Moments of a positive wave function for a sextic potential in three dimensions

A particle in three dimensions has H = −∇² + V with V = r⁶/4 − 2r⁴ + r² (ħ²/2m = 1). E₀ is its lowest energy. Enclose E₀ by the method of Handy and Bessis, with no trial state.

Bounds are rounded outwards (lower ones down, upper ones up). Gaps and percentages come from the rounded numbers as printed.

The ground state has no node, so work among radial states. Here ∇²ψ = ψ″ + 2ψ′/r, with weight r².

The lowest eigenfunction ψ is positive, so μₙ = (r²ⁿ e^(r² − r⁴/8), ψ) are moments of a positive measure; set μ₀ = 1. Moving H onto the test function gives Eμₙ = (H(r²ⁿ e^(r² − r⁴/8)), ψ), which fixes each next moment.

Eμ₀ = −6μ₀ − μ₁/2 gives μ₁ = −2E − 12. Now μ₁ ≥ 0, that is E ≤ −6.

Eμ₁ = −6μ₀ − 14μ₁ + 3μ₂/2 gives μ₂ = (−4E² − 80E − 324)/3. By Cauchy–Schwarz, μ₀μ₂ − μ₁² ≥ 0, that is −4E² − 56E − 189 ≥ 0. Its real zeros are near −8.3229 and −5.68. It is negative for E ≤ −8.33, so E₀ > −8.33.

Eμ₂ = −20μ₁ − 22μ₂ + 7μ₃/2 gives μ₃ = (−8E³ − 336E² − 4408E − 15696)/21. By Cauchy–Schwarz, μ₁μ₃ − μ₂² ≥ 0, that is −4E⁴ − 136E³ − 1525E² − 6876E − 10611 ≥ 0. Its real zeros are near −16.9, −7.8789, −5.69 and −3.49. It is negative on [−7.87, −6], so E₀ < −7.87.

So −8.33 ≤ E₀ ≤ −7.87, a gap of 8.3% of the zero-point energy (5.57). Numerically (uncertified) E₀ ≈ −8.188. On the same scale the lower bound misses it by 2.5%, and the upper bounds −6.00 and −7.87 by 39% and 5.7%.